Bounds on the charge dispersion of a superconducting island with Josephson energy −30 cos φ + 1.6 cos 2φ − 0.4 cos 4φ

A superconducting island has H = 4(n − g)² + V in units of its charging energy e²/2C, with V = −30 cos φ + 1.6 cos 2φ − 0.4 cos 4φ. The phase φ has period 2π, and n = −i d/dφ counts Cooper pairs, with no cut-off. The offset charge is g. V has a local minimum of −28.8 at φ = 0; a local maximum of 31.2 at φ = π. Bound the charge dispersion, Δ, which is the ground energy at g = ½ minus that at g = 0.

Bounds, including derived ones, are rounded outwards (lower ones down, upper ones up). Percentages and the relative width of Δ's interval come from the printed numbers.

Gauging g away makes ψ periodic at g = 0 and antiperiodic at g = ½. Let E₀ be the lowest periodic level, and E₊ and E₋ the lowest even and odd antiperiodic ones, so that Δ = min(E₊, E₋) − E₀. In z = cos φ, V = −3.2z⁴ + 6.4z² − 30z − 2. Each of these states has the sign of a known function G, so μₜ = ∫zᵗ Gψ dφ are moments of a positive measure (Handy and Bessis). Write (H − E)Gh = GR, with primes for d/dz. Then ∫GRψ = 0 for h = zᵗ is their recursion, and their Hankel minors are nonnegative.
For E₀, with G = 1 and μ₀ = 1:
  R = (4z² − 4)h″ + 4zh′ + (−3.2z⁴ + 6.4z² − 30z − 2 − E)h
  −3.2μₜ₊₄ + 6.4μₜ₊₂ − 30μₜ₊₁ + [2(2t² − 1) − E]μₜ − 4t(t − 1)μₜ₋₂ = 0
  μ₄ = (−10 − 5E − 150μ₁ + 32μ₂)/16
  μ₅ = (10μ₁ − 5Eμ₁ − 150μ₂ + 32μ₃)/16
  μ₆ = (−60 − 10E − 300μ₁ + 134μ₂ − 5Eμ₂ − 150μ₃)/16
  μ₂μ₄ − μ₃² = (−10μ₂ − 5Eμ₂ − 150μ₁μ₂ + 32μ₂² − 16μ₃²)/16 ≥ 0
For E₊, with G = cos(φ/2) and μ₀ = 1:
  R = (4z² − 4)h″ + (8z − 4)h′ + (−3.2z⁴ + 6.4z² − 30z − 1 − E)h
  −3.2μₜ₊₄ + 6.4μₜ₊₂ − 30μₜ₊₁ + [(4t² + 4t − 1) − E]μₜ − 4tμₜ₋₁ − 4t(t − 1)μₜ₋₂ = 0
  μ₄ = (−5 − 5E − 150μ₁ + 32μ₂)/16
  μ₅ = (−20 + 35μ₁ − 5Eμ₁ − 150μ₂ + 32μ₃)/16
  μ₆ = (−50 − 10E − 340μ₁ + 179μ₂ − 5Eμ₂ − 150μ₃)/16
  μ₂μ₄ − μ₃² = (−5μ₂ − 5Eμ₂ − 150μ₁μ₂ + 32μ₂² − 16μ₃²)/16 ≥ 0
For E₋, with G = sin(φ/2) and μ₀ = 1:
  R = (4z² − 4)h″ + (8z + 4)h′ + (−3.2z⁴ + 6.4z² − 30z − 1 − E)h
  −3.2μₜ₊₄ + 6.4μₜ₊₂ − 30μₜ₊₁ + [(4t² + 4t − 1) − E]μₜ + 4tμₜ₋₁ − 4t(t − 1)μₜ₋₂ = 0
  μ₄ = (−5 − 5E − 150μ₁ + 32μ₂)/16
  μ₅ = (20 + 35μ₁ − 5Eμ₁ − 150μ₂ + 32μ₃)/16
  μ₆ = (−50 − 10E − 260μ₁ + 179μ₂ − 5Eμ₂ − 150μ₃)/16
  μ₂μ₄ − μ₃² = (−5μ₂ − 5Eμ₂ − 150μ₁μ₂ + 32μ₂² − 16μ₃²)/16 ≥ 0

An h with R > 0 contradicts this, and so excludes E. For G = 1 and E = −21.4,
  h = −z⁴ − 2z³ − 3z² − 4z − 1.16
  h′ = −4z³ − 6z² − 6z − 4
  h″ = −12z² − 12z − 6
  R = 3.2z⁸ + 6.4z⁷ + 3.2z⁶ + 30z⁵ − 38.888z⁴ − 46.4z³ + 54.376z² − 10.8z + 1.496
R is positive for −1 < z < 1, with minimum 0.23 at z ≈ 0.866. Here h changes sign at z ≈ −0.373. Kept only where h < 0, so that hR < 0, the test function is a trial state of energy below E, so E₀ < −21.4.
For G = cos(φ/2) and E = −23,
  h = z² + 0.6
  h′ = 2z
  h″ = 2
  R = −3.2z⁶ + 4.48z⁴ − 30z³ + 49.84z² − 26z + 5.2
R is positive for −1 < z < 1. As h > 0 too, the local energy E + R/h exceeds E, and E₊ > −23 (Barta).
The table has the best bounds found as more moments are used, each with an exactly checked h. Diagonalization guides the search for E.

moments up to | E₀ | E₊ | E₋ | Δ | seconds
z⁴ | [−28.9, 31.4] | [−27.9, 32.6] | [−28.0, 32.3] | ≤ 61.2 | 0.07
z⁶ | [−23.3, −18.0] | [−22.7, −19.5] | [−13.0, −2.9] | ≤ 3.8 | 0.07
z⁸ | [−21.79, −21.48] | [−21.73, −21.54] | [−8.51, −7.88] | ≤ 0.25 | 0.08
z¹⁰ | [−21.658, −21.641] | [−21.6531, −21.6459] | [−8.156, −8.116] | ≤ 0.0121 | 0.1
z¹² | [−21.65024, −21.64976] | [−21.65006, −21.64984] | [−8.1344, −8.13344] | ≤ 0.0004 | 0.1
z¹⁶ | [−21.65000540, −21.65000511] | [−21.649958620, −21.64995851] | [−8.13385951, −8.13385898] | [0.00004649, 0.00004689] | 0.2
z²⁰ | [−21.6500052559, −21.6500052556] | [−21.6499585698, −21.6499585691] | [−8.1338592209, −8.1338592205] | [0.0000466858, 0.0000466868] | 0.2

The last interval for Δ has a width of 2.1×10⁻⁵ times its midpoint. At g = ½ the ground state is even about φ = 0 in this gauge, and the first excitation energy lies in [13.5160993482, 13.5160993493].

The same method gives Δ as the capacitance is scaled, with V and the unit of energy kept. The factors 2 and 3 were not tried, as diagonalization gives too small a Δ there. The semiclassical estimate is 2ω exp(−S)/√(eπ), where ω is a well's harmonic quantum and S the action under the barrier at ω/2 above the minimum.

factor | Δ | ω | S | estimate | against the nearer bound
0.5 | [0.004414470, 0.004414559] | 21.91 | 7.810 | 0.00608 | 38% above
1 | [0.0000466858, 0.0000466868] | 15.49 | 12.060 | 6.13×10⁻⁵ | 31% above